Lowest level of a hexomino with attractive walls

· A · ·
B C D E
F · · ·

In the union of these 6 unit squares, a particle has the energy ∫|∇ψ|² + ∮αψ², so that ∂ψ/∂n + αψ = 0 on the boundary. Here α = −1 on every wall. Bound the lowest eigenvalue λ, in the continuum. Then bound the probabilities of some well-occupied squares.

Bounds, including those on probabilities, are rounded outwards (lower ones down, upper ones up). Gaps and the probabilities' ranges come from the printed bounds.

A constant ψ gives λ ≤ (−1×14)/6 = −7/3. Along a straight run of squares, the energy per unit probability is at least the lowest level of an interval with the same length and end coefficients.

direction | runs | length | α at the ends | level ≥
along x | A, F | 1 | −1, −1 | −2.3821
along x | BCDE | 4 | −1, −1 | −1.0665
along y | AC, BF | 2 | −1, −1 | −1.4393
along y | D, E | 1 | −1, −1 | −2.3821

No square's two runs are cheaper than A's, so slicing gives λ ≥ −3.8214.

From above, try a piecewise bilinear ψ with these corner values:

 ·  8  8  ·  ·
 7  3  3  7 19
 5  3  3  7 19
11 11  ·  ·  ·

Summed over A to F, ∫|∇ψ|² = (150 + 64 + 0 + 96 + 864 + 304)/6 = 739/3 and ∫ψ² = (1164 + 760 + 324 + 948 + 6516 + 2176)/36 = 2972/9. The integral of ψ² is 3655/3 where α = −1. So λ ≤ −2187/743 ≤ −2.943.

Hersch's method gives each shared edge its own number p, and adds p∫ψ² over that edge to the energy on one side and −p∫ψ² on the other, which changes nothing in total. Each square then separates into intervals with these Robin coefficients at their ends (α at walls), and λ is at least the lowest square's level. The table gives each interval's two coefficients and its ground state, with rounded constants and coordinates measured within the square, and adds up the exact levels, each rounded down.

square | x ends: ground state | y ends: ground state | level ≥
A | (−1, −1): cosh(1.54x − 0.77) | (0.91, −1): cosh(1.01y + 1.5) | −2.3821 − 1.0290 = −3.4111
B | (−1, 0.6): cosh(1.07(1−x) + 0.64) | (−0.91, −1): cosh(1.50y − 0.70) | −1.1418 − 2.2604 = −3.4022
C | (−0.6, −0.44): cosh(1.07(1−x) − 0.44) | (−1, −0.91): cosh(1.50(1−y) − 0.70) | −1.1459 − 2.2604 = −3.4063
D | (0.44, −0.91): cosh(1.01x + 0.47) | (−1, −1): cosh(1.54y − 0.77) | −1.0204 − 2.3821 = −3.4025
E | (0.91, −1): cosh(1.01x + 1.5) | (−1, −1): cosh(1.54y − 0.77) | −1.0290 − 2.3821 = −3.4111
F | (−1, −1): cosh(1.54x − 0.77) | (−1, 0.91): cosh(1.01(1−y) + 1.5) | −2.3821 − 1.0290 = −3.4111

Hence λ ≥ −3.4111, set by A, E and F. Subdividing tightens this. Each row below uses the optimal p on its grid for the lower bound, and Rayleigh–Ritz with piecewise biquadratic functions for the upper one. Graded parts grow as 1:3:5:… from both ends.

parts per side | numbers p | functions | lower | upper | gap/(−upper) | time
1 | 5 | 39 | −3.4097 | −3.3979 | 0.35% | 5 ms
2 equal | 34 | 125 | −3.4034 | −3.3999 | 0.10% | 10 ms
4 graded | 164 | 441 | −3.40138 | −3.40046 | 0.027% | 20 ms
8 graded | 712 | 1649 | −3.40080 | −3.40056 | 0.0071% | 50 ms
16 graded | 2960 | 6369 | −3.400639 | −3.400581 | 0.0017% | 0.3 s

Add a potential ±v where the ground state has probability P. As a trial state it gives λ(±v) ≤ λ ± vP, so with λ ≤ −3.400581, Hersch's lower bounds on λ(+v) and λ(−v) confine P.

place | v | λ(+v) ≥ | λ(−v) ≥ | proved range of P | best trial state
E | 0.005 | −3.398043 | −3.403415 | 50.7% to 56.7% | 53.9%
F | 0.005 | −3.399734 | −3.401688 | 16.9% to 22.2% | 19.4%
A | 0.02 | −3.398648 | −3.402922 | 9.6% to 11.8% | 10.7%
D | 0.05 | −3.396684 | −3.404861 | 7.7% to 8.6% | 8.2%